Frustrating spins 1 on a fan of 6 triangles

All 8 sites have spin s = 1. H = Σ J Sᵢ·Sⱼ over 13 bonds:
J = 2 on 1–8, 2–8, 3–8, 4–8, 5–8, 6–8, 7–8
J = −1 on 1–2, 2–3, 5–6, 6–7
J = x on 3–4, 4–5
As x rises from 0, bound the first point x* at which the ground state's total spin changes.

Bounds are rounded outwards (lower ones down, upper ones up), and the intercepts and slopes of the states' lines are rounded up. Percentages come from the printed bounds.

Write H = A + xB. For x ≤ 0, Lieb–Mattis applies to the sublattices {1…7} and {8}, of spins 7×1 = 7 and 1, so S = 6. Let E be the lowest energy with S = 6, and F that of the other 8 sectors. Certified diagonalization (<0.1 s) gives, at x = 0:
S | multiplets | energy ≥ | slope ⟨B⟩ ≤
2 | 280 | −12.001 | −1.666
3 | 238 | −14.001 | −2.000
4 | 154 | −16.001 | −2.333
5 | 76 | −18.001 | −0.333
6 | 28 | −20.001 | 2.001
7 | 7 | −6.001 | 2.001
8 | 1 | 9.999 | 2.001
The 2 sectors left out have energy ≥ −10.001.

Split B into solvable pieces, with S(…) summing spins:
  S₄·S(3,5) ≥ −1×(2 + 1) = −3
So B ≥ −3. By Weyl, F ≥ −18.001 − 3x while E's state at x = 0 gives E ≤ −19.999 + 2.001x, so x* ≥ 1.998/5.001 ≥ 0.399.

E and F are concave, so they lie above their chords and below their states' lines ⟨A⟩ + x⟨B⟩. The spin holds while one of E's lines is under F's chords, and has changed once one of F's lines is under E's chords. A coarse scan first finds the spin changed at x = 1, so start there.
x = 1: E ≥ −18.001 with line −19.999 + 2.001x, and F ≥ −18.782 (S = 5) with line −17.853 − 0.927x.
  −19.999 + 2.001x minus F's chord is −1.998 at 0 and 0.784 at 1, so x* ≥ 1×1.998/2.782 ≥ 0.718.
  −17.853 − 0.927x minus E's chord is 2.148 at 0 and −0.779 at 1, so x* ≤ 1×2.148/2.927 ≤ 0.734.
x = 0.73: E ≥ −18.5401 with line −19.9999 + 2.0001x, and F ≥ −18.5351 (S = 5) with line −17.8831 − 0.8929x.
  [0, 0.73] is safe: at worst, at 0.73, −18.539 < −18.536.
  −19.9999 + 2.0001x minus F's chord is −0.004727 at 0.73 and 0.7822 at 1, so x* ≥ 0.73 + 0.27×0.004727/0.786927 ≥ 0.7316.
  −17.8831 − 0.8929x minus E's chord is 0.005183 at 0.73 and −0.775 at 1, so x* ≤ 0.73 + 0.27×0.005183/0.780183 ≤ 0.7318.

So 0.7316 ≤ x* ≤ 0.7318. The width is 0.027% of the lower end, and Weyl's bound reached 55% of that end. To first order in x, S = 5 would cross at (−18.001 + 20.001)/(2.001 + 0.333) ≈ 0.857. Classical spins start to cant near 0.732. Further diagonalization finds a ground state with S = 5 at x = 0.734 and 1; S = 4 at x = 1.5, 2, 3, 5 and 10.